Cutting angular [3]phenylene into fragments: lower bounds in the Hubbard model

The molecule is C₁₈H₁₀, with the SMILES C1=CC=C2C(=C1)C1=CC=C3C4=CC=CC=C4C3=C21. Its 18 carbons, numbered in that order, have one π orbital each, and the 22 bonds are 1–2–3–4–5–6, 7–8–…–18, 1–6, 4–18, 5–7, 7–18, 10–17 and 11–16. The Hamiltonian is H = −t Σ hᵢⱼ + U Σ nᵢ↑nᵢ↓, where hᵢⱼ = Σσ (c†ᵢσ cⱼσ + h.c.) hops along a bond. Here t = 1 and U = 12, so energies are in units of t.

We bound E₀, the lowest energy of this finite lattice model with 18 π electrons, using interacting pieces of at most six atoms.

Bounds are rounded outwards (lower ones down, upper ones up, after a tiny safety margin that can shift even round values). Gaps and percentages come from the printed numbers.

From above, the best determinant found, which breaks spin symmetry with |n↑ − n↓| up to 0.97, gives −3.619 and a matrix-product state of bond dimension 200 gives E₀ ≤ −4.699, with a hopping energy of −9.12. For a lower bound, put xᵢ = nᵢ − 1 and qᵢ = xᵢ²/2. Since Σxᵢ = 0, the on-site terms equal 12Σqᵢ. If H is cut into pieces, E₀ is at least the sum of their lowest eigenvalues, each taken over all electron numbers N and spins S (Anderson's bound).

Start with the squares and hexagons. Each term is shared equally among those of the five pieces that contain it. Like pieces share a row.

piece | how many | N, S | energy ≥
−(h₁₂ + h₁₆ + h₂₃ + h₃₄ + h₅₆) − (1/2)h₄₅ + 12(q₁ + q₂ + q₃ + q₆) + 6(q₄ + q₅) | 2 | 6, 0 | −1.4713
−(1/2)(h₄₅ + h₇,₁₈) − (h₄,₁₈ + h₅₇) + 6(q₄ + q₅ + q₇ + q₁₈) | 2 | 4, 0 | −1.2697
−(h₇₈ + h₈₉ + h₉,₁₀ + h₁₇,₁₈) − (1/2)(h₇,₁₈ + h₁₀,₁₇) + 6(q₇ + q₁₀ + q₁₇ + q₁₈) + 12(q₈ + q₉) | 1 | 6, 0 | −1.6662

So E₀ ≥ −2×1.4713 − 2×1.2697 − 1.6662 = −7.1482. The pieces' ground states disagree: ⟨h₄₅⟩ is 0.14 in {4, 5, 7, 18} but 0.29 in {1, 2, 3, 4, 5, 6} (the symmetry-averaged trial state has 0.39), and ⟨q₄⟩ is 0.026 in {1, 2, 3, 4, 5, 6} but 0.042 in {4, 5, 7, 18} (the trial state has 0.023). Moving a little of a term to the piece where it contributes the higher energy raises the sum.

The next table tunes the shares, then adds a free-electron piece that spans the whole graph (its minimum is −Σ|one-electron levels|), and then lets overlapping pieces trade terms Sᵢ·Sⱼ, xᵢxⱼ and longer hops that cancel in the sum.

pieces | how many | atoms in each | equal | tuned | free piece | trades | gap/hopping energy | seconds
bonds | 22 | 2 | −15.905 | −15.657 | −14.703 | −14.703 | 110% | 2.8
stars (an atom and its neighbours) | 18 | 3–4 | −8.344 | −6.006 | −6.006 | −5.976 | 14% | 5.5
connected triples | 34 | 3 | −9.475 | −7.549 | −7.549 | −7.514 | 31% | 6.7
squares and hexagons | 5 | 4–6 | −7.149 | −6.996 | −6.996 | −6.983 | 25% | 6.3
connected sets of four | 57 | 4 | −8.919 | −5.764 | −5.764 | −5.590 | 9.8% | 55
bonds with all their neighbours | 22 | 4–6 | −7.521 | −5.366 | −5.366 | −5.195 | 5.4% | 72

For the bonds with all their neighbours, the three steps remove 76%, 0% and 6% of the equal shares' gap. The stars end above the squares and hexagons, although the latter have up to six atoms.

Here is a whole certificate on the bonds with all their neighbours, with the shares from the column “tuned” rounded. Copies are images under the twofold symmetry of H. A piece's slack is its mean in the symmetry-averaged trial state less its bound.

piece | copies | N, S | energy ≥ | slack
−0.3h₁₂ − 0.61h₂₃ − 0.31h₃₄ + 0.43q₁ + 6.81q₂ + 7.16q₃ − 0.09q₄ | 2 | 3, 1/2 or 5, 1/2 | −0.316 | 0.029
−0.4h₁₂ − 0.2h₁₆ − 0.21h₂₃ + 4.71q₁ + 4.64q₂ + 0.2q₃ + 0.03q₆ | 2 | 4, 0 | −0.208 | 0.017
−0.3h₁₂ − 0.57h₁₆ − 0.27h₅₆ + 6.68q₁ + 0.4q₂ − 0.08q₅ + 6.3q₆ | 2 | 3, 1/2 or 5, 1/2 | −0.297 | 0.028
−0.23h₁₆ − 0.17(h₄₅ + h₅₇) − 0.42h₅₆ + 0.18q₁ + 0.13q₄ + 4.22q₅ + 5.17q₆ + 0.12q₇ | 2 | 5, 1/2 | −0.241 | 0.031
−0.18h₂₃ − 0.31h₃₄ − 0.11(h₄₅ + h₄,₁₈) + 0.15q₂ + 4.1q₃ + 2.66q₄ + 0.09q₅ + 0.06q₁₈ | 2 | 5, 1/2 | −0.177 | 0.023
−0.13h₃₄ − 0.27h₄₅ − 0.12h₄,₁₈ − 0.16h₅₆ − 0.15h₅₇ − 0.02h₇,₁₈ + 0.22q₃ + 2.86q₄ + 3.45q₅ + 0.26q₆ + 0.14q₇ + 0.09q₁₈ | 2 | 6, 0 | −0.200 | 0.030
−0.25(h₃₄ + h₁₇,₁₈) − 0.26(h₄₅ + h₇,₁₈) − 0.51h₄,₁₈ − 0.05h₅₇ + 0.32q₃ + 5.76q₄ + 0.48q₅ + 0.56q₇ + 0.02q₁₇ + 5.83q₁₈ | 2 | 6, 0 | −0.366 | 0.058
−0.14h₄₅ − 0.01h₄,₁₈ − 0.15h₅₆ − 0.26h₅₇ − 0.12h₇₈ − 0.11h₇,₁₈ + 0.14q₄ + 3.26q₅ + 0.24q₆ + 2.6q₇ + 0.19q₈ + 0.09q₁₈ | 2 | 6, 0 | −0.186 | 0.030
−0.05h₄₅ − 0.25(h₄,₁₈ + h₅₇ + h₁₇,₁₈) − 0.24h₇₈ − 0.49h₇,₁₈ + 0.54q₄ + 0.47q₅ + 5.48q₇ + 0.3q₈ + 0.03q₁₇ + 5.7q₁₈ | 2 | 6, 0 | −0.356 | 0.056
0.1(q₁₇ + q₁₈) | 1 | 2, 0 or 2, 1 | −0.001 | 0.006
−0.12(h₅₇ + h₇,₁₈) − 0.35h₇₈ − 0.21h₈₉ + 0.11q₅ + 2.98q₇ + 4.75q₈ + 0.16q₉ + 0.08q₁₈ | 2 | 5, 1/2 | −0.197 | 0.026
−0.29(h₇₈ + h₉,₁₀) − 0.58h₈₉ + 0.12(q₇ + q₁₀) + 6.6(q₈ + q₉) | 1 | 4, 0 | −0.303 | 0.032

So E₀ ≥ −2×0.316 − 2×0.208 − 2×0.297 − 2×0.241 − 2×0.177 − 2×0.200 − 2×0.366 − 2×0.186 − 2×0.356 − 0.001 − 2×0.197 − 0.303 = −5.392. The slacks of all copies add up to 0.694, which is this certificate's gap up to rounding, and 17% of that lies in the piece on {3, 4, 5, 7, 17, 18} and its image. The best entry in the table of all the cuts gives −5.195 ≤ E₀ ≤ −4.699.